Testing six moments of two boson modes

The a are boson annihilation operators. Does any state have these means?
  (a) ⟨a₁†a₁⟩ = 0.52, ⟨a₂†²a₁⟩ = 0.2, ⟨a₂†³a₁⟩ = 0.7, ⟨a₁†a₁a₂⟩ = −0.36, ⟨a₂†²a₂²⟩ = 0.8, ⟨a₁†a₂†a₁a₂⟩ = 0.44
  (b) ⟨a₁†a₁⟩ = 0.2, ⟨a₂†²a₁⟩ = 0.48, ⟨a₂†³a₁⟩ = 0.1, ⟨a₁†a₁a₂⟩ = −0.14, ⟨a₂†²a₂²⟩ = 1.38, ⟨a₁†a₂†a₁a₂⟩ = 0.02
  (c) ⟨a₁†a₁⟩ = 1.3, ⟨a₂†²a₁⟩ = 0.6, ⟨a₂†³a₁⟩ = −0.8, ⟨a₁†a₁a₂⟩ = 0.1, ⟨a₂†²a₂²⟩ = 0.6, ⟨a₁†a₂†a₁a₂⟩ = 0.6
  (d) ⟨a₁†a₁⟩ = 0.76, ⟨a₂†²a₁⟩ = 0.32, ⟨a₂†³a₁⟩ = 0.3, ⟨a₁†a₁a₂⟩ = −0.12, ⟨a₂†²a₂²⟩ = 0.22, ⟨a₁†a₂†a₁a₂⟩ = 0.42

(a) For A = x₁·a₁ + x₂·a₂†a₁ + x₃·a₂² with real x, every state has ⟨A†A⟩ = xᵀMx ≥ 0. Here Mᵢⱼ is the real part of ⟨Oᵢ†Oⱼ⟩, for the operators O in A. The given means are real, so the adjoint of each operator has the same mean:
  M₁₁ = ⟨a₁†a₁⟩; M₁₂ = ⟨a₁†a₁a₂⟩; M₁₃ = ⟨a₂†²a₁⟩
  M₂₂ = ⟨a₁†a₁⟩ + ⟨a₁†a₂†a₁a₂⟩; M₂₃ = ⟨a₂†³a₁⟩
  M₃₃ = ⟨a₂†²a₂²⟩
With the given numbers, M = [[0.52, −0.36, 0.2], [−0.36, 0.96, 0.7], [0.2, 0.7, 0.8]]. No principal 2 × 2 minor is negative. Completing squares,
  50xᵀMx = (5/8)(2x₁ + 7x₂ + 8x₃)² + (1/376)(94x₁ − 107x₂)² − (1229/94)x₂².

The squared forms are independent, so a negative coefficient makes xᵀMx negative for some x, and no state has these means. For example, A = a₁ + a₂†a₁ − a₂² demands 2⟨a₁†a₁⟩ − 2⟨a₂†²a₁⟩ + 2⟨a₁†a₁a₂⟩ − 2⟨a₂†³a₁⟩ + ⟨a₁†a₂†a₁a₂⟩ + ⟨a₂†²a₂²⟩ ≥ 0, but 2·0.52 − 2·0.2 + 2·(−0.36) − 2·0.7 + 0.44 + 0.8 = −0.24.

(b) With the given numbers, M = [[0.2, −0.14, 0.48], [−0.14, 0.22, 0.1], [0.48, 0.1, 1.38]]. Completing squares,
  50xᵀMx = (1/10)(10x₁ − 7x₂ + 24x₃)² + (1/285)(109x₂ + 57x₃)² − (4057/114)x₂².

No state has these means: A = 2a₁ + a₂†a₁ − a₂² demands 5⟨a₁†a₁⟩ − 4⟨a₂†²a₁⟩ + 4⟨a₁†a₁a₂⟩ − 2⟨a₂†³a₁⟩ + ⟨a₁†a₂†a₁a₂⟩ + ⟨a₂†²a₂²⟩ ≥ 0, but 5·0.2 − 4·0.48 + 4·(−0.14) − 2·0.1 + 0.02 + 1.38 = −0.28.

(c) With the given numbers, M = [[1.3, 0.1, 0.6], [0.1, 1.9, −0.8], [0.6, −0.8, 0.6]]. Completing squares,
  10xᵀMx = (2/3)(3x₁ − 4x₂ + 3x₃)² + (1/7)(7x₁ + 9x₂)² − (68/21)x₂².

No state has these means: A = a₁ − a₂†a₁ − 2a₂² demands 2⟨a₁†a₁⟩ − 4⟨a₂†²a₁⟩ − 2⟨a₁†a₁a₂⟩ + 4⟨a₂†³a₁⟩ + ⟨a₁†a₂†a₁a₂⟩ + 4⟨a₂†²a₂²⟩ ≥ 0, but 2·1.3 − 4·0.6 − 2·0.1 + 4·(−0.8) + 0.6 + 4·0.6 = −0.2.

(d) With the given numbers, M = [[0.76, −0.12, 0.32], [−0.12, 1.18, 0.3], [0.32, 0.3, 0.22]]. Completing squares,
  50xᵀMx = (1/11)(16x₁ + 15x₂ + 11x₃)² + (2/11)(9x₁ − 17x₂)² − 14x₂².

No state has these means: A = a₁ + a₂†a₁ − 3a₂² demands 2⟨a₁†a₁⟩ − 6⟨a₂†²a₁⟩ + 2⟨a₁†a₁a₂⟩ − 6⟨a₂†³a₁⟩ + ⟨a₁†a₂†a₁a₂⟩ + 9⟨a₂†²a₂²⟩ ≥ 0, but 2·0.76 − 6·0.32 + 2·(−0.12) − 6·0.3 + 0.42 + 9·0.22 = −0.04.